Two unequal rooms joined by two doors

The hard box 0 < x < 14, 0 < y < 10 has a thin hard wall at x = 11, open for 0 < y < 2 and 4 < y < 10. Bound the lowest levels of the continuum −∇².

Bounds, including those on the lowest level's shift, are rounded outwards (lower ones down, upper ones up). Gaps, percentages and the shift come from the printed numbers.

Without the wall, the first levels are 37π²/2450 = 0.1491 and 149π²/4900 = 0.3001. With the doors shut, the first is 221π²/12100 = 0.18026. At energy E, the mode sin qy with q = mπ/10 has κ = √(q² − E), and with unit value at the wall and zero at both ends, its slope drops there by D = κ(coth 11κ + coth 3κ).

Weinstein's method lowers the levels by relaxing ψ = 0 on the wall to the single condition ∫gψ dy = 0. Take g = 1 on (2, 2.25), 1 on (2.25, 3.75) and 4 on (3.75, 4), so that G = ∫g sin qy dy = [cos(2q) + 3 cos(15q/4) − 4 cos(4q)]/q. At E = 0.166:

m | κ | D | G | G²/D ≤
1 | 0.25943i | −0.61305 | 2.2950 | −8.591
2 | 0.4783 | 1.014 | 2.266 | 5.064
3 | 0.8499 | 1.710 | 0.165 | 0.016
4 | 1.1888 | 2.379 | −1.6274 | 1.114
5 | 1.517 | 3.034 | −1.419 | 0.664
6 | 1.8404 | 3.681 | 0.040 | 0.001
7 | 2.161 | 4.322 | 0.809 | 0.152
8 | 2.480 | 4.960 | 0.217 | 0.010
9 | 2.798 | 5.596 | −0.557 | 0.056
10 | 3.115 | 6.230 | −0.280 | 0.013

The later terms add at most 0.822, for a total of at most −0.679. A negative total means that the constraint removes the one level below E, so λ₁ ≥ 0.166. From above, let ψ solve −∇²ψ = Eψ in each room. Across the doors it is piecewise linear, with 0 at the ends and 1 at 1, 1 at 1.5, 4 at 4.5 and 6 at 7. Its transform is F = [sin(q) + 2 sin(3q/2) − 2 sin(2q) − 8 sin(4q) + 36/5 sin(9q/2) + 14/5 sin(7q)]/q². At E = 0.168:

m | κ | D | F | F²D ≤
1 | 0.263256i | −0.7885 | 18.335 | −265.0
2 | 0.4762 | 1.0105 | −12.2513 | 151.7
3 | 0.8487 | 1.708 | 0.039 | 0.1
4 | 1.188 | 2.378 | 4.243 | 42.9
5 | 1.5164 | 3.033 | 1.907 | 11.1
6 | 1.840 | 3.680 | 0.734 | 2.0
7 | 2.1606 | 4.321 | −0.973 | 4.1
8 | 2.4796 | 4.959 | −0.553 | 1.6
9 | 2.7976 | 5.595 | 1.339 | 10.1
10 | 3.1147 | 6.229 | 0.527 | 1.8

The later terms add at most 30.1, for a total of at most −9.5. This has the sign of ∫|∇ψ|² − Eψ², so λ₁ ≤ 0.168. With several functions of each kind the sums become matrices, whose negative eigenvalues count the levels. The first row below starts afresh, with a constant g on each piece of wall and a single hat function in each door, and later rows subdivide these, most finely near the wall's tips.

functions g, ψ | λ₁ | λ₂ | λ₃ | λ₄ | λ₁'s gap/shift | time
1, 2 | 0.1655 to 0.1705 | 0.342 to 0.364 | 0.4656 to 0.4683 | 0.568 to 0.585 | 37% | 90 ms
6, 6 | 0.16670 to 0.16753 | 0.3485 to 0.3527 | 0.4660 to 0.4673 | 0.5742 to 0.5795 | 6.2% | 0.1 s
10, 13 | 0.16685 to 0.16701 | 0.3490 to 0.3499 | 0.4661 to 0.4664 | 0.5746 to 0.5755 | 1.2% | 0.2 s
20, 28 | 0.166898 to 0.166916 | 0.3492 to 0.3494 | 0.4661 to 0.4662 | 0.5747 to 0.5749 | 0.13% | 0.2 s

The shift of λ₁ from the shut room is 0.01334 to 0.01337, and the table divides by the first. That is 43% of what removing the wall would give, with 80% of it open.